A Schur complement for atoms coupled to cavities on two tetrahedra that share a corner

The bonds ⟨ij⟩ are 1–2, 1–3, 1–4, 2–3, 2–4, 3–4, 4–5, 4–6, 4–7, 5–6, 5–7, 6–7. N bosonic excitations hop by −Σ t(bᵢ†bⱼ + bⱼ†bᵢ). On sites 1, 2, 3, 5, 6 and 7 a two-level atom holds at most one, at energy δ, and elsewhere a cavity holds any number, at energy 0. Enclose the lowest eigenvalue E₀ for
  (a) N = 2; t = 3; δ = −2
  (b) N = 2; t = 1; δ = −3

Bounds, including intermediate ones, are rounded outwards (lower ones down, upper ones up). Percentages come from the rounded numbers as printed.

(a) Use the symmetric wavefunction ψ of the N positions, labelled by the sites' occupations. A hop from a site with n bosons then carries a factor n. No off-diagonal element is positive, so by Perron–Frobenius some ground state is nonnegative and has every symmetry. Up to the site permutations (1 5 2 6 3 7) and (1 2), the amplitudes (with their weights) are ψ₁ on 1100000 (12), ψ₂ on 1001000 (12), ψ₃ on 1000100 (18), ψ₄ on 0002000 (1). The weight w counts the configurations that share an amplitude, times N!/Π nᵢ!. H is symmetric for the squared norm Σ wψ², and ⟨H⟩ = Σ wψ(Hψ)/Σ wψ². On the amplitudes, H acts as
  (Hψ)₁ = −10ψ₁ − 6ψ₂
  (Hψ)₂ = −6ψ₁ − 8ψ₂ − 9ψ₃ − 3ψ₄
  (Hψ)₃ = −6ψ₂ − 16ψ₃
  (Hψ)₄ = −36ψ₂

Single out ψ₃, which has the lowest diagonal entry. Call its index a, and write Hₐₖ for the coefficient of ψₖ in (Hψ)ₐ. The block Q of the other amplitudes has no positive off-diagonal element. So for any positive vector u, it exceeds the diagonal matrix of the ratios dₖ = (Qu)ₖ/uₖ by a sum of squares. Eliminating those amplitudes then proves H ≥ E, if E is below every dₖ and Σₖ HₐₖHₖₐ/(dₖ − E) ≤ Hₐₐ − E. With u = (3, 6, 10) the ratios are −22, −16, −108/5, and E = −23.35 passes:
  54/(−16 + 23.35) ≤ 7.3470 ≤ −16 + 23.35 = 7.35.

For an upper bound, ψ = (3, 6, 5, 9) has Hψ = (−66, −138, −116, −216) and ⟨H⟩ = (−2376 − 9936 − 10440 − 1944)/(108 + 432 + 450 + 81) = −392/17 ≤ −23.0588. Second-order perturbation theory, Hₐₐ − Σₖ HₐₖHₖₐ/(Hₖₖ − Hₐₐ), gives −16 − 27/4 = −22.75, provably too high.

Hence −23.35 ≤ E₀ ≤ −23.0588, a gap of 1.5% of the trial energy's depth below the best unsymmetrized configuration (at −4). Numerically (uncertified) E₀ ≈ −23.0715, so the lower bound has 96% of the slack.

(b) Now
  (Hψ)₁ = −8ψ₁ − 2ψ₂
  (Hψ)₂ = −2ψ₁ − 5ψ₂ − 3ψ₃ − ψ₄
  (Hψ)₃ = −2ψ₂ − 10ψ₃
  (Hψ)₄ = −12ψ₂

Single out ψ₃. With u = (4, 6, 7) the ratios are −11, −15/2, −72/7, and E = −11.5 passes:
  6/(−15/2 + 11.5) ≤ 1.5000 ≤ −10 + 11.5 = 1.5.

With u = (11, 18, 19) the ratios are −124/11, −131/18, −216/19, and E = −11.45 passes:
  6/(−131/18 + 11.45) ≤ 1.4381 ≤ −10 + 11.45 = 1.45.

For an upper bound, ψ = (3, 5, 7, 5) has Hψ = (−34, −57, −80, −60) and ⟨H⟩ = (−1224 − 3420 − 10080 − 300)/(108 + 300 + 882 + 25) ≤ −11.4250. Second-order perturbation theory gives −10 − 6/5 = −11.2, provably too high.

Hence −11.45 ≤ E₀ ≤ −11.4250, a gap of 0.46% of the trial energy's depth below the best unsymmetrized configuration (at −6). Numerically E₀ ≈ −11.4259, so the lower bound has 96% of the slack.